Blume–Capel model on the fcc lattice, with J₁, J₂ and D

The infinite fcc lattice consists of the integer points (x, y, z) with x + y + z even, with metric R² = x² + y² + z². Each site has a spin S = 0 or ±1, and H = Σ J SᵢSⱼ + Σ D Sᵢ², counting each pair once, with couplings labelled by symmetry class.

class | R² | example | pairs per site
1 | 2 | (0,0,0) to (1,1,0) | 6
2 | 4 | (0,0,0) to (2,0,0) | 3

Bound the ground-state energy per site, E₀, for (J₁, J₂, D) = (1, 1, 1), (3, 2, 8), (3, 1, 1) and (−2, 1, 1).

With spatial averages Q = ⟨S²⟩ and C = ⟨SᵢSⱼ⟩, the energy per site is E = 6J₁C₁ + 3J₂C₂ + DQ. An inequality that holds in every state of a small cluster can be averaged over all the cluster's symmetry images. That makes it a linear constraint on these moments in any configuration, periodic or not. Below, a, b, c, … are the values on a cluster's sites, in order, and brackets give the classes of their pairs. Each step adds a constraint that the last optimum violates, and minimizes E again. The steps were picked from a wider search, with the final certificate known.

For (1, 1, 1), E = Q + 6C₁ + 3C₂. Term by term, E ≥ −9 at the moments (Q, C₁, C₂) = (0, −1, −1).
On the pair a (0,0,0), b (1,1,0) [in class 1], a² + b² + 2ab ≥ 0 in all 3² states, so L₁ = Q + C₁ ≥ 0. It was −1 at the last optimum; now linear programming gives E ≥ −8 at (1, −1, −1).
On the right triangle a (0,0,0), b (2,0,0), c (1,1,0) [ac, bc in class 1; ab in 2], ab + ac + bc ≥ −1 in all 3³ states, so L₂ = 1 + 2C₁ + C₂ ≥ 0. It was −2; now E ≥ −3 at (0, 0, −1).
On the sites of L₂, a² + b² + 2ab + ac + bc ≥ 0 in all 3³ states, so L₃ = Q + C₁ + C₂ ≥ 0. It was −1; now E ≥ −5/2 at (1/2, −1/2, 0).
On (0,0,0), (1,1,0), (1,0,1) [all pairs in class 1], a² + b² + c² + 2ab + 2ac + 2bc ≥ 0 in all 3³ states, so L₄ = Q + 2C₁ ≥ 0. It was −1/2; now E ≥ −7/3 at (2/3, −1/3, −1/3).
On the square a (1,−1,0), b (0,0,0), c (2,0,0), d (1,1,0), add these lines, whose means follow the arrows:
  a² + b² + c² + d² → 4Q
  2(ab + ac + bd + cd) → 8C₁
  2(ad + bc) → 4C₂
Over 3⁴ states the least sum is 0, so L₅ = Q + 2C₁ + C₂ ≥ 0. It was −1/3; now E ≥ −2 at (1, −1/2, 0).
The certificate is E + 2 = 3L₅ + 2(1 − Q), in which no term is negative. From above, a search of periodic cells suggests S = −1 where x + y − z ≡ 0 mod 4; otherwise S = +1 (2-site cell). Per cell SᵢSⱼ sums to 0 over 12 and −6 over 6 pairs, and the moments are (1, 0, −1), so E₀ = −2.
Relative to the ordering energy (a uniformly random configuration’s energy minus this one’s), 2/3 + 2 = 8/3, the gap went 263%, 225%, 38%, 19%, 13%, 0, and dropping one constraint reopens it to 13% (L₅). The simpler choice of S = 0 everywhere has moments (0, 0, 0), so the certificate's nonzero term is 1 − Q = 1, and it lies 2·1 = 2 above the lower bound.

For (3, 2, 8), E = 8Q + 18C₁ + 6C₂. With L₁ to L₅, E ≥ −1 at (1, −1/2, 0).
On the regular tetrahedron a (0,0,0), b (1,1,0), c (1,0,1), d (0,1,1), add:
  a² + b² + c² + d² → 4Q
  2(ab + ac + ad + bc + bd + cd) → 12C₁
Over 3⁴ states the least sum is 0, so L₆ = Q + 3C₁ ≥ 0. It was −1/2; now E ≥ 0 at (0, 0, 0).
The certificate is E = 6L₅ + 2L₆. Take S = 0 everywhere. Per cell SᵢSⱼ sums to 0 over 6 and 0 over 3 pairs, which matches the optimum, so E₀ = 0.
Relative to the ordering energy, 16/3, the gap went 19%, 0, and dropping one constraint reopens it to 28% (L₅) or 19% (L₆). For general couplings the multipliers are 3J₂ on L₅, 2J₁ − 2J₂ on L₆ and D − 2J₁ − J₂ on Q. Varying D alone, the proof holds for D ≥ 8.

For (3, 1, 1), E = Q + 18C₁ + 3C₂. With L₁ to L₆, E ≥ −6 at (1, −1/3, −1/3).
On a (1,−1,0), b (0,0,0), c (2,0,0), d (1,1,0), e (1,0,1), add:
  ab + ac + ae + bd + be + cd + ce + de → 8C₁
  ad + bc → 2C₂
Over 3⁵ states the least sum is −2, so L₇ = 1 + 4C₁ + C₂ ≥ 0. It was −2/3; now E ≥ −4 at (1, −1/3, 1/3).
The certificate is E + 4 = 2L₆ + 3L₇ + (1 − Q). Take S = −1 where 2x + z ≡ 0, 1 mod 4; otherwise S = +1 (4-site cell). Per cell SᵢSⱼ sums to −8 over 24 and 4 over 12 pairs, which matches the optimum, so E₀ = −4.
Relative to the ordering energy, 2/3 + 4 = 14/3, the gap went 43%, 0, and dropping one constraint reopens it to 21% (L₆) or 43% (L₇). For general couplings the multipliers are 2J₁ − 4J₂ on L₆, 3J₂ on L₇ and 2J₁ − 4J₂ − D on (1 − Q). Varying J₂ alone, the proof holds for 0 ≤ J₂ ≤ 5/4. Below 0 the structure is beaten by S = −1 where y ≡ 0 mod 2; otherwise S = +1 (2-site cell), with moments (1, −1/3, 1).

For (−2, 1, 1), E = Q − 12C₁ + 3C₂. With L₁ to L₇, E ≥ −15 at (0, 1, −1).
On the sites of L₁, the integer N = b−a has ⟨N⟩ = 0 and ⟨N²⟩ = 2Q − 2C₁, so N(N−1) ≥ 0 gives L₈ = Q − C₁ ≥ 0. It was −1; now E ≥ −14 at (1, 1, −1).
On the sites of L₂, (2c−a−b)(2c−a−b−1) ≥ 0 gives L₉ = 3Q − 4C₁ + C₂ ≥ 0. It was −2; now E ≥ −8 at (1, 1, 1).
The certificate is E + 8 = 3L₉ + 8(1 − Q). Take S = −1 everywhere. Per cell SᵢSⱼ sums to 6 over 6 and 3 over 3 pairs, which matches the optimum, so E₀ = −8.
Relative to the ordering energy, 2/3 + 8 = 26/3, the gap went 81%, 69%, 0, and dropping one constraint reopens it to 69% (L₉). For general couplings the multipliers are 3J₂ on L₉, 9J₂ − D on (1 − Q) and −6J₁ − 12J₂ on (1 − C₁). Varying D alone, the proof holds for D ≤ 9. Above 9 the structure is beaten by S = 0 everywhere, with moments (0, 0, 0).

The searches whose results were kept took 0.8 s.